Moment hierarchy for the spin-1/2 XXZ model in a field on a planar tiling (3³.6; 3.6³), J = (1, 1, 1), Δ = 0.5, h = 2

Spins 1/2 with Pauli matrices X, Y, Z sit on an infinite planar tiling with the polygons (3³.6; 3.6³) around its vertices. Its 2D cell has twelve sites (A1 to A6, B1 to B6), and A3(−1,0) is A3 shifted by (−1,0) cells. Each cell's 24 bonds form three symmetry classes:
class 1, J₁ = 1: A1–B1, A1–B2, A2–B2, A2–B6, A3–B3, A3–B4, A4–B1, A4–B6, A5–B4, A5–B5, A6–B3, A6–B5 (making hexagons)
class 2, J₂ = 1: A1–A3(−1,0), A1–A5(−1,1), A2–A3, A2–A6(−1,1), A4–A5, A4–A6(−1,0) (making hexagons)
class 3, J₃ = 1: B1–B2, B1–B6, B2–B6, B3–B4, B3–B5, B4–B5 (making triangles)
H = Σ J (XᵢXⱼ + YᵢYⱼ + Δ ZᵢZⱼ) − h Σ Zᵢ counts each bond once, with Δ = 0.5 and h = 2. Bound the ground-state energy per site, e.

Bounds and proved ranges are rounded outwards (lower ends down, upper ends up). Gaps and percentages come from the printed numbers.

Let t₁, t₂, t₃ be the means of ⟨XX + YY⟩ over each class, z₁, z₂, z₃ those of ⟨ZZ⟩ over each class and m(A), m(B) those of ⟨Z⟩ over each letter's sites. Then e = t₁ + 0.5 t₂ + 0.5 t₃ + 0.5 z₁ + 0.25 z₂ + 0.25 z₃ − m(A) − m(B). Averaged over spin rotations about z, a bond has ⟨XX⟩ = ⟨YY⟩ = t/2. Let each bond take the field 0.5 |J| from an A site and 0.5 |J| from a B site. One bond splits into blocks with ZZ = −1 and 1, with levels −2.5, 1.5, −0.5, 1.5. Term by term, e ≥ −2 × 2.5 = −5.0000.

Any state bounds e from above. These repeat a unit along the given cell vectors, perhaps with commuting or disjoint gates on top, so that interval arithmetic can evaluate them on the infinite lattice.
optimized unit | repeated by | e ≤
24 unentangled spins | (1,0) (1,−2) | −1.6789
24 spins with 48 commuting gates exp(−iθSᶻSᶻ), one a bond, in local axes | (1,0) (1,−2) | −1.8892
two 12-site clusters | (1,0) (1,−2) | −1.8797
two 12-site clusters joined by four 3-site gates | (1,0) (1,−2) | −1.9463

The matrix ⟨P†Q⟩ over any list of operators is positive semidefinite in every state. A ground state averaged over symmetries keeps its energy, so entries can be equated under translations and 12 point operations, and many vanish or coincide by spin symmetries and time reversal. Optimizing over the remaining entries, or moments, is a semidefinite program, whose dual certificate is verified in interval arithmetic. Lists are centred on A1 and B1, with 1 included, and reach is the sum of an operator's sites' distances from the centre, in bonds. For example, with A1, B1, A3(−1,0), B2 as sites 0 to 3, the matrix's real part includes
P \ Q | X₀ | X₁ | X₂ | iZ₀Y₂ | iZ₀Y₃
X₀ | 1 | (1/2)t₁ | (1/2)t₂ | (1/2)t₂ | (1/2)t₁
X₁ | (1/2)t₁ | 1 | ⟨X₁X₂⟩ | 0 | 0
X₂ | (1/2)t₂ | ⟨X₁X₂⟩ | 1 | −z₂ | 0
iZ₀Y₂ | (1/2)t₂ | 0 | −z₂ | 1 | ⟨Y₂Y₃⟩
iZ₀Y₃ | (1/2)t₁ | 0 | 0 | ⟨Y₂Y₃⟩ | 1

rung | operators added (how many at each centre) | moments | e ≥ | relative gap to −1.9463 | seconds
1 | X, Y, Z to reach 1 (15+15); H's own bond strings to reach 1 (12+12) | 36 | −2.4301 | 25% | <0.1
2 | X, Y, Z to reach 2 (42+30); H's own bond strings to reach 3 (45+39) | 362 | −2.3493 | 21% | 0.1
3 | other Pauli strings on bonds to reach 2 (30+42) | 433 | −2.2011 | 13% | 0.2
4 | products of spins two steps apart to reach 2 (126+72) | 1038 | −2.1420 | 10% | 0.9
5 | three-spin products to reach 2 (162+162) | 1284 | −2.1227 | 9.1% | 3
6 | X, Y, Z to reach 3 (81+69); other Pauli strings on bonds to reach 3 (90+78); three-spin products to reach 3 (432+378) | 4197 | −2.0898 | 7.4% | 32
Three-spin products live on connected triples.

Starting from rung 5's −2.1227, each group of operators is either dropped or extended by one shell, and the extensions' gains were used to choose rung 6:
operators | e ≥ if dropped | next reach (how many) | moments | e ≥ if extended
X, Y, Z | −2.1254 | 3 (81+69) | 2229 | −2.1123
H's own bond strings | −2.1324 | 4 (57+39) | 1535 | −2.1214
other Pauli strings on bonds | −2.1250 | 3 (90+78) | 2037 | −2.1127
products of spins two steps apart | −2.1383 | 3 (144+126) | 1699 | −2.1184
three-spin products | −2.1420 | 3 (432+378) | 2936 | −2.1042
Dropping three-spin products costs most, 0.0193 or 11% of that rung's gap. Of the extensions that were run, that of three-spin products gains most, 0.0185 or 10% of that rung's gap. Adding other Pauli strings on bonds gained 0.1482 at first, but only 0.0023 of that is lost by dropping them now.

Rung 6 raises the −5.0000 found by hand to −2.0898, with a separate certificate that isn't printed. So −2.0898 ≤ e ≤ −1.9463, which is 0.2674 to 0.4109 below the unentangled state's −1.6789. Diagonalizing 12 sites with periods (1,0) (0,1) gives an uncertified −1.9828. Minimizing and maximizing a mean under rung 5 and e ≤ −1.9463 bounds it too.
symmetry-averaged mean | rung 6, uncertified | best trial state | proved range
t₁ | −0.597 | −0.529 | −1.099 to −0.259
t₂ | −1.025 | −0.970 | −1.330 to −0.431
t₃ | −0.322 | −0.226 | not run
z₁ | −0.144 | −0.039 | not run
z₂ | −0.336 | −0.210 | not run
z₃ | 0.044 | 0.155 | not run
m(A) | 0.216 | 0.249 | not run
m(B) | 0.459 | 0.537 | −0.036 to 0.900
XX on A1–B6 (2 steps) | 0.225 | not run | −0.380 to 0.576
XX on A1–A2 (2 steps) | −0.016 | not run | −0.334 to 0.539
XX on A1–A6(−1,0) (3 steps) | 0.032 | not run | −0.698 to 0.572
XX on A1–B5(−1,0) (3 steps) | −0.211 | not run | not run
XX on A1–B4 (4 steps) | −0.033 | not run | not run

At other values of h, rung 5 and a state with commuting gates, its repeating unit and angles chosen afresh for each row, give these bounds, beside some of the rung's uncertified means:
h | e ≥ | e ≤ | relative gap | m(A) | m(B) | XX on A1–B6
0.5 | −1.8254 | −1.5306 | 19% | 0.06 | 0.09 | 0.26
1 | −1.8826 | −1.5955 | 18% | 0.11 | 0.20 | 0.27
1.5 | −1.9818 | −1.7135 | 16% | 0.15 | 0.33 | 0.26
2.5 | −2.3057 | −2.1075 | 9.4% | 0.25 | 0.57 | 0.22
3 | −2.5348 | −2.3900 | 6.1% | 0.33 | 0.70 | 0.14
4 | −3.1620 | −3.0892 | 2.4% | 0.54 | 0.90 | −0.09